Model of an ion on its second red and first blue sidebands: fifth level of a sector

A doublet (σz = ±1, σ₊ = σ₋† = |↑⟩⟨↓|) couples to an untruncated oscillator a. In units of a's quantum,
H = a†a + 2.5σz + 0.4(a²σ₊ + a†²σ₋) + 0.4(a†σ₊ + aσ₋).
Enclose the fifth-lowest eigenvalue E among the states that H connects to |0,↑⟩ (no quanta).

Bounds are rounded outwards (lower ones down, upper ones up). Gaps come from the printed numbers.

aσ₋ annihilates |0,↑⟩, and a†²σ₋ and a†σ₊ alternately generate |0,↑⟩, |2,↓⟩, |3,↑⟩, |5,↓⟩, |6,↑⟩, …. In this chain d(n) = ⟨n|H|n⟩ and β(n) = ⟨n−1|H|n⟩², counting sites from 0.
|3j,↑⟩: d(2j) = 3j + 2.5, β(2j) = 0.16(3j).
|3j+2,↓⟩: d(2j+1) = (3j+2) − 2.5 = 3j − 0.5, β(2j+1) = 0.16(3j+2)(3j+1).
Thus d = 2.5, −0.5, 5.5, 2.5, 8.5, 5.5, 11.5, 8.5, … and β = 0, 0.32, 0.48, 3.2, 0.96, 8.96, 1.44, 17.6, ….

For any weight q > 0, a link can lower the energy by at most qψ(n)² + (β/q)ψ(n−1)², by a completed square. So H ≥ diag R, with R(n) = d(n) − q(n) − β(n+1)/q(n+1) and q(0) = 0. For the tail, q(2j) = 0.32(3j) and q(2j+1) = 0.4(3j+2) give
R(2j) = 3j + 2.5 − 0.32(3j) − 0.4(3j+1) = 0.84j + 2.1,
R(2j+1) = 3j − 0.5 − 0.4(3j+2) − 0.5 = 1.8j − 1.8.
Beyond site 12, R(n) ≥ R(14) = 7.98 ≥ x = 5.381, so there the pivots of H − x, eliminated inwards by p(n) = d(n) − x − β(n+1)/p(n+1), are at least q(n). From q(13) = 8, rounding down:
p(12): 15.119 − 60.8/8 → 7.519
p(11): 9.119 − 2.88/7.519 → 8.735
p(10): 12.119 − 43.52/8.735 → 7.136
p(9): 6.119 − 2.4/7.136 → 5.782
p(8): 9.119 − 29.12/5.782 → 4.082
p(7): 3.119 − 1.92/4.082 → 2.648
p(6): 6.119 − 17.6/2.648 → −0.528
p(5): 0.119 + 1.44/0.528 → 2.846
p(4): 3.119 − 8.96/2.846 → −0.03
p(3): −2.881 + 0.96/0.03 → 29.119
p(2): 0.119 − 3.2/29.119 → 0.009
p(1): −5.881 − 0.48/0.009 → −59.215
p(0): −2.881 + 0.32/59.215 → −2.876
With four negative pivots, Sylvester's law of inertia allows at most four levels below x, so E ≥ 5.381.

Cutting the chain after site 12 can only raise each level (Ritz). At x = 5.383, rounding up:
p(12): 15.117 → 15.117
p(11): 9.117 − 2.88/15.117 → 8.927
p(10): 12.117 − 43.52/8.927 → 7.242
p(9): 6.117 − 2.4/7.242 → 5.786
p(8): 9.117 − 29.12/5.786 → 4.085
p(7): 3.117 − 1.92/4.085 → 2.647
p(6): 6.117 − 17.6/2.647 → −0.532
p(5): 0.117 + 1.44/0.532 → 2.824
p(4): 3.117 − 8.96/2.824 → −0.055
p(3): −2.883 + 0.96/0.055 → 14.572
p(2): 0.117 − 3.2/14.572 → −0.102
p(1): −5.883 + 0.48/0.102 → −1.177
p(0): −2.883 + 0.32/1.177 → −2.611
Five are negative, so E < 5.383.

Likewise, with more digits and enough sites to converge, for levels 1 to 6:
level | uncoupled | lower | upper
1 | −0.5 | −0.6934 | −0.6933
2 | 2.5 | 1.5256 | 1.5257
3 | 2.5 | 2.6015 | 2.6016
4 | 5.5 | 3.4996 | 3.4997
5 | 5.5 | 5.3825 | 5.3826
6 | 8.5 | 6.3809 | 6.3810
Levels 3 and 4 stay at least 0.898 apart.

Levels 4 to 6 have the mean spacing D ≈ 1.44. Each row is a separate certificate, whose pivots keep more digits than the worked ones.
last site kept | lower (pivots) | upper (chain cut there) | gap/D | time
4 | 1.80 (tail) | 8.69 | 4.8 | 3 ms
5 | 3.60 (tail) | 6.38 | 1.9 | 3 ms
7 | 5.36 | 5.69 | 0.23 | 3 ms
10 | 5.377 | 5.390 | 0.0090 | 4 ms
12 | 5.38242 | 5.38271 | 2.0e-4 | 4 ms
15 | 5.382564766 | 5.382564837 | 4.9e-8 | 4 ms
(tail): set by the least R further out.

The uncertified eigenvector's largest weights are 56.1% on |11,↓⟩, 22.3% on |9,↑⟩ and 6.5% on |12,↑⟩, with ⟨a†a⟩ ≈ 10.4 and ⟨σz⟩ ≈ −0.324.